Gap of an XYZ ferromagnet at its factorizing field on the square bilayer

Spins ½ sit on the square bilayer (each site has 4 in-plane bonds and 1 interlayer bond). H sums a term h over the bonds: P + (3/2)Q on in-plane bonds and (1/2)P + (1/2)Q on interlayer bonds, where P projects on 2|↑↑⟩ − 3|↓↓⟩ and Q on the singlet. Bound the least nonzero level Δ in the limit of large tori.

All bounds are rounded outwards (lower ones down, upper ones up). The percentage width comes from the printed bounds.

In Pauli matrices, h = 5/8 − (63/104)XX′ − (15/104)YY′ − (1/8)ZZ′ − (5/52)(Z + Z′) on in-plane bonds and h = 1/4 − (25/104)XX′ − (1/104)YY′ − (5/104)(Z + Z′) on interlayer bonds. The two uniform products of |↑⟩ ± (√6/3)|↓⟩ have zero energy, and overlap by 1/5 per site.

Upper bounds. Call one ground state's spin 0 and the orthogonal spin 1. Then h on in-plane bonds gives 01 the energy 63/52 and 11 the energy 1/13, with amplitude −15/52 for 01 ↔ 10 and −√6/13 for 01 ↔ 11; h on interlayer bonds gives 01 the energy 25/52 and 11 the energy 1/26, with amplitude −1/52 for 01 ↔ 10 and −√6/26 for 01 ↔ 11. Waves of a few flips become orthogonal to both ground states on large tori. One flip spread evenly over all sites costs 4 × 12/13 + 1 × 6/13 = 54/13. The normalized uniform waves of one flip, two on in-plane bonds and two on interlayer bonds have the matrix [[54/13,−4√3/13,−√3/13], [−4√3/13,108/13,0], [−√3/13,0,253/26]], whose lowest level gives Δ ≤ 4.09. Bloch waves of all configurations within 1, 2 moves of one flip (7, 39 per cell, 0.09 s) give 4.09, 4.08, and 98.0% of the best one's weight is on single flips. Allowing up to 4 moves gains nothing in the first 3 digits.

Lower bounds come from H² ≥ γH. In H², products of disjoint bonds are ≥ 0, and adjacent ones obey {h,h′} ≥ −c(h + h′), with c set by the worse parity sector of three spins:
in-plane then in-plane, on ↓↑↑, ↑↓↑, ↑↑↓, ↓↓↓: h + h′ = [[55,−39,0,−24], [−39,78,−39,0], [0,−39,55,−24], [−24,0,−24,72]]/52, {h,h′} = [[1248,−2145,2097,−1800], [−2145,3042,−2145,1872], [2097,−2145,1248,−1800], [−1800,1872,−1800,2592]]/2704, c = 0.2969 ≤ 0.297
in-plane then interlayer, on ↓↑↑, ↑↓↑, ↑↑↓, ↓↓↓: h + h′ = [[47,−39,0,−12], [−39,52,−13,0], [0,−13,29,−24], [−12,0,−24,54]]/52, {h,h′} = [[624,−819,795,−900], [−819,1014,−715,780], [795,−715,416,−744], [−900,780,−744,1296]]/2704, c = 0.1597 ≤ 0.16
Also h ≤ h² ≤ (3/2)h on in-plane bonds and h² = (1/2)h on interlayer bonds. So the weakest bonds, the in-plane ones, are left with γ = 1 − 6 × 0.297 − 2 × 0.16 ≈ −1.1, which proves nothing.

Knabe's argument squares the star of bonds at each site, which counts each adjacent pair once and each h² twice. The star of 5 has gap ≥ 0.478. Then the weakest bonds, the in-plane ones, are left with γ = 0.478 + 0.478 − 3/2 ≈ −0.54, which proves nothing.
The squares of bonds have gap ≥ 1.535 (a root of 338x³ − 3211x² + 9026x − 7512) or ≥ 0.869 (a root of 1352x⁴ − 11492x³ + 33600x² − 39773x + 15963). Square each instead, correct the count of h², and pay c for the adjacent pairs left over. Then the weakest bonds, the in-plane ones, are left with γ = 2 × 1.535 + 1 × 0.869 − 3 − 2 × 0.297, and Δ ≥ 0.345.

A semidefinite program instead splits H² − γH, sharing out its nearby products and each P and Q among clusters so that every cluster's operator is ≥ 0:
clusters added | shapes so far | unknown weights | Δ ≥ | seconds
three connected sites | 3 | 8 | fails (≈ −0.74) | 0.01
a site with its neighbours and all their mutual bonds | 4 | 15 | 0.452 | 0.05
loops of 4 sites | 6 | 26 | 1.99 | 0.06
all connected sets of 4 | 16 | 95 | 2.02 | 0.2
all connected sets of 5 | 51 | 533 | 2.26 | 1
two loops with a common bond, up to 7 sites | 55 | 598 | 3.84 | 2
Without the products of disjoint bonds, the last row would give 0.461.

So 3.84 ≤ Δ ≤ 4.08, a width of 5.9% of the upper bound.